Certified correlations of a spin-(½, ½, 1, 1) Heisenberg strip with four sites, one triangle and two pendant spins per cell

Each cell n ∈ ℤ has spins aₙ, bₙ, cₙ and dₙ of lengths ½, ½, 1 and 1 (ħ = 1), and

H = Σₙ [aₙ·bₙ + aₙ·cₙ + cₙ·aₙ₊₁ + aₙ·aₙ₊₁ + cₙ·dₙ].

Bound the mean of O = aₙ·aₙ₊₁, averaged over n, in every ground state, and then other correlations.

Bounds, including those on probabilities, are rounded outwards (lower ones down, upper ones up). Widths and probabilities come from the printed bounds.

The spectrum of O runs from −0.75 to 0.25. A matrix-product state of bond dimension χ = 48 has energy at most U = −3.21464 per cell. A ground state of H is a trial state for H + tΣₙO, so if that operator's energy is at least L(t), then t⟨O⟩ ≥ L(t) − U.

For t = 1, that operator is the sum of the translates of

K = a₁·b₁ + a₁·c₁ + c₁·a₂ + 2 a₁·a₂ + c₁·d₁.

The sectors of K begin at −3.6782 for total spin ½, −2.664 for 3/2, −0.627 for 5/2 and 2.75 for 7/2. So ⟨O⟩ ≥ (−3.679 + 3.21464)/1 ≥ −0.465.

For t = −0.5, take

K = 0.05 a₁·b₁ + 0.95 a₂·b₂ + 0.5 a₁·c₁ + 0.5 a₂·c₂ + c₁·a₂ + 0.5 a₁·a₂ + c₁·d₁.

The lowest sectors of K begin at −3.227 for total spin 0, −3.260 for 1 and −3.205 for 2. So ⟨O⟩ ≤ (−3.260 + 3.21464)/(−0.5) ≤ 0.091.

Averaged over translations, any state's density matrix on the consecutive sites a₁, b₁, c₁, d₁, a₂, b₂, c₂, d₂, a₃ (written a₁…a₃) has equal marginals on its first and last five spins. Minimizing the energy over all such matrices, at round values of t picked with hindsight from the optimization below, gives:

t | L(t) | ⟨O⟩
−0.2 | −3.2165 | ≤ 0.010
−0.1 | −3.2146 | ≤ −0.0004
−0.05 | −3.2147 | ≤ 0.002
0.05 | −3.2171 | ≥ −0.050
0.1 | −3.2195 | ≥ −0.049
0.2 | −3.2270 | ≥ −0.062

With t optimized for each side (in places only coarsely), and shown rounded, the interval closes as follows. Each row rests on separate certificates, which are not printed. Widths are fractions of the operator's spectral range.

best cluster tried of each length, by L(0) | L(0) | best t found (lower, upper) | ⟨O⟩ | width | time
a₁…a₂ | −3.387 | 0.7455, −5.5 | −0.445 to 0.247 | 69% | 0.5 s
d₁…a₃ | −3.307 | 0.72, −0.58 | −0.445 to 0.136 | 58% | 0.2 s
a₁…c₂ | −3.262 | 0.45, −0.406 | −0.391 to 0.047 | 44% | 0.3 s
a₁…d₂ | −3.234 | 0.234, −0.30 | −0.253 to 0.034 | 29% | 1 s
a₁…a₃ | −3.21544 | 0.085, −0.085 | −0.048 to −0.001 | 4.7% | 9 s

Without any U, a₁…a₃ allows −0.501 to 0.25; with U = −1.99999 (χ = 1), −0.501 to 0.25; with U = −2.9 (χ = 2), −0.439 to 0.25; with U = −3.175 (χ = 4), −0.192 to 0.119 (valid, but not optimal); with U = −3.206 (χ = 8), −0.104 to 0.052 (valid, but not optimal).

The same method bounds other means. The last two columns, from the density matrix that gives L(0) and from the trial state, are uncertified.

operator | spectral range | proved on a₁…a₃ | width | at L(0) | trial state
aₙ·bₙ | 1 | −0.603 to −0.576 | 2.7% | −0.590 | −0.590
aₙ·cₙ | 1.5 | −0.416 to −0.349 | 4.5% | −0.383 | −0.384
aₙ·aₙ₊₁ | 1 | −0.048 to −0.001 | 4.7% | −0.024 | −0.020
cₙ·dₙ | 3 | −1.852 to −1.818 | 1.1% | −1.836 | −1.836
bₙ·cₙ | 1.5 | 0.281 to 0.334 | 3.5% | 0.309 | 0.310
(cₙ·dₙ)² | 3 | 3.478 to 3.572 | 3.1% | 3.526 | 3.526
dₙ·aₙ₊₁ | 1.5 | 0.281 to 0.329 | 3.2% | 0.306 | 0.307
bₙ·dₙ | 1.5 | −0.422 to −0.348 | 4.9% | −0.385 | −0.387
bₙ·aₙ₊₁ | 1 | −0.008 to 0.041 | 4.9% | 0.016 | 0.014

These averages over n have consequences. The spins aₙ and bₙ are entangled for at least some n, as −0.576 < −0.25, the limit for separable states, and form a singlet with mean probability 82.6 to 85.3%. The spins aₙ and cₙ add up to ½ with mean probability 56.6 to 61.1%. The spins cₙ and dₙ are entangled for at least some n, as −1.818 < −1. The sign of ⟨bₙ·aₙ₊₁⟩ stays open.